SU(2) electrons at fillings 1/5, 2/3 and 5/3 of graphene's N = 1 Landau level, with Rytova–Keldysh screening

Electrons with two degenerate flavours on the infinite plane are confined to graphene's N = 1 Landau level, with ν particles per flux quantum. Lengths are in magnetic lengths ℓ, and energies in e²/ℓ. The sheet is polarizable, with screening length 5. The pair potential is v(r) = ∫₀^∞ exp(−z) dz/√(r² + 25z²), with transform v̂(k) = 2π/(k(1 + 5k)). The level's form factor is F = 1 − (1/4)x, with x = k². We bound ε, the least interaction energy per particle less the uniform mean field, over all flavour states, in this projected model.

Bounds are rounded outwards: lower ones and their terms down, and upper ones (the trial states' energies) up. Gaps and percentages come from the printed numbers.

The guiding centres Rⱼ have a structure factor s = ⟨|Σⱼ exp(ik·Rⱼ)|²⟩/N ≥ 0, averaged over angles and without the mean density's peak. Write x = k² and [f] = ∫s f exp(−x/2) dx. A particle has on average aₘ = 2ν − 2(−1)ᵐ + [Lₘ] ≥ 0 partners of relative angular momentum m, with Laguerre's Lₘ(x). Swapping a pair's flavours gives −(−1)ᵐ, so the SU(2) generators' structure factor, also nonnegative, has moments [Lₘ]′ = 3 − (3/2)aₘ for even m and −3 + (1/2)aₘ for odd m. Pairs of holes can't be negative in number either, so aₘ ≥ 12 − 12/ν for odd m and 4 − 4/ν for even m. With U = (1 − (1/4)x)² v̂/(4π), ε = ε₀ + [U]/2, where ε₀ = −½∫U exp(−x/2) dx = −0.157118, rounded down. Since s ≥ 0, any W ≤ U has [W] ≤ [U], and any Y ≥ 0 has [Y] ≥ 0. A certificate is a W whose moment the constraints bound from below. Interval arithmetic proves each inequality for all x > 0.

ν = 1/5.
W = 0.0549L₀ + 0.0294L₁ + 0.0148L₂ + 0.0063L₃ + 0.0023L₄ + 0.0007L₅ = 0.1084 − 0.0906x + 0.0545x²/2 − 0.0225x³/6 + 0.0058x⁴/24 − 0.0007x⁵/120 ≤ U

x | 0.5 | 1 | 1.5 | 2.5 | 4 | 5.7 | 9.5 | 13.8
U | 0.1194 | 0.0469 | 0.0224 | 0.0050 | 0 | 0.0029 | 0.0187 | 0.0413
W | 0.0695 | 0.0415 | 0.0223 | 0.0025 | −0.0021 | 0.0029 | 0.0089 | 0.0374

So [W] = 0.0712 − 0.2168ν + 0.0549a₀ + 0.0294a₁ + 0.0148a₂ + 0.0063a₃ + 0.0023a₄ + 0.0007a₅, and ε ≥ −0.15712 + 0.01392 = −0.14320.

ν = 2/3. No short certificate was found that gains much.

ν = 5/3.
W = 0.02661L₀ + 0.011895L₁ + 0.004605L₂ + 0.000915L₃ = 0.044025 − 0.02385x + 0.00735x²/2 − 0.000915x³/6 ≤ U
Y = 0.00002L₀ − 0.00001L₁ + 0.00001L₂ − 0.00001L₃ = 0.00001 + 0.00002x − 0.00002x²/2 + 0.00001x³/6 ≥ 0

x | 0.5 | 1 | 2.5 | 4 | 7 | 9.5 | 15
U | 0.1194 | 0.0469 | 0.0050 | 0 | 0.0075 | 0.0187 | 0.0479
W | 0.0330 | 0.0237 | 0.0050 | −0.0023 | 0.0048 | 0.0184 | −0.0015
Y | 0.00002 | 0.00002 | 0.00002 | 0.00004 | 0.0002 | 0.0007 | 0.0037

So [W] − [Y]′ = 0.001462 + 0.02664(a₀ − 8/5) + 0.0119(a₁ − 24/5) + 0.00462(a₂ − 8/5) + 0.00092(a₃ − 24/5), and ε ≥ −0.157118 + 0.000731 = −0.156387.

Upper bounds come from Hartree–Fock states with full flavours and one partly filled. Uniform occupation f of a flavour gives its particles fε₀.

State | ν = 1/5 | ν = 2/3 | ν = 5/3
uniform occupation | −0.0314 | −0.1047 | −0.13616
stripes | −0.1207 (period 5.6) | −0.1447 (period 4.8) | −0.15216 (period 4.8)
triangular Wigner crystal | −0.1360 | −0.1495 (of holes) | −0.15408 (of holes)
triangular crystal of 2-particle bubbles | −0.1153 | −0.1459 (of holes) | −0.15266 (of holes)
triangular crystal of 3-particle bubbles | – | −0.1403 (of holes) | −0.15041 (of holes)

Optimized lower bounds follow, first from the pair constraints up to a given m, and last with one group of them left out.

Constraints | ν = 1/5 | ν = 2/3 | ν = 5/3 | Time
s ≥ 0 alone | −0.1572 | −0.1572 | −0.15712 | –
m ≤ 1 | −0.1532 | −0.1572 | −0.15687 | 0.04 s
m ≤ 3 | −0.1454 | −0.1572 | −0.15637 | 0.06 s
m ≤ 5 | −0.1432 | −0.1572 | −0.15637 | 0.07 s
m ≤ 7 | −0.1428 | −0.1572 | −0.15637 | 0.09 s
m ≤ 11 | −0.1428 | −0.1572 | −0.15636 | 0.1 s
m ≤ 15 | −0.1428 | −0.1572 | −0.15635 | 0.2 s
m ≤ 19 | −0.1427 | −0.1572 | −0.15635 | 0.3 s
m ≤ 19 without aₘ ≥ 0 | −0.1572 | −0.1572 | −0.15635 | –
m ≤ 19 without the flavour channel | −0.1427 | −0.1572 | −0.15635 | –
m ≤ 19 without hole pairs | – | – | −0.15712 | –

With gaps relative to the best trial energy:
At ν = 1/5, −0.1427 ≤ ε ≤ −0.1360 (4.9%); at maximal polarization, the pair constraints of the one partly filled flavour give no better bound.
At ν = 2/3, −0.1572 ≤ ε ≤ −0.1495 (5.2%); at maximal polarization, the pair constraints of the one partly filled flavour give ε ≥ −0.1551.
At ν = 5/3, −0.15635 ≤ ε ≤ −0.15408 (1.5%); at maximal polarization, the pair constraints of the one partly filled flavour give ε ≥ −0.15630.

The first amplitudes at the relaxations' optima are uncertified, and 0 means under 0.0005. They're left out for ν = 2/3.

m | 0 | 1 | 2 | 3 | 4 | 5 | 6 | 7
pseudopotential Vₘ | 0.286 | 0.240 | 0.210 | 0.188 | 0.172 | 0.160 | 0.151 | 0.143
ν = 1/5: aₘ with pair constraints | 0 | 0 | 0 | 0 | 0 | 0 | 0 | 0
in the best trial state | 0 | 0.01 | 0 | 0.17 | 0 | 0.71 | 0 | 1.38
ν = 5/3: aₘ with pair constraints | 1.60 | 4.80 | 1.60 | 4.80 | 1.70 | 5.87 | 1.62 | 4.80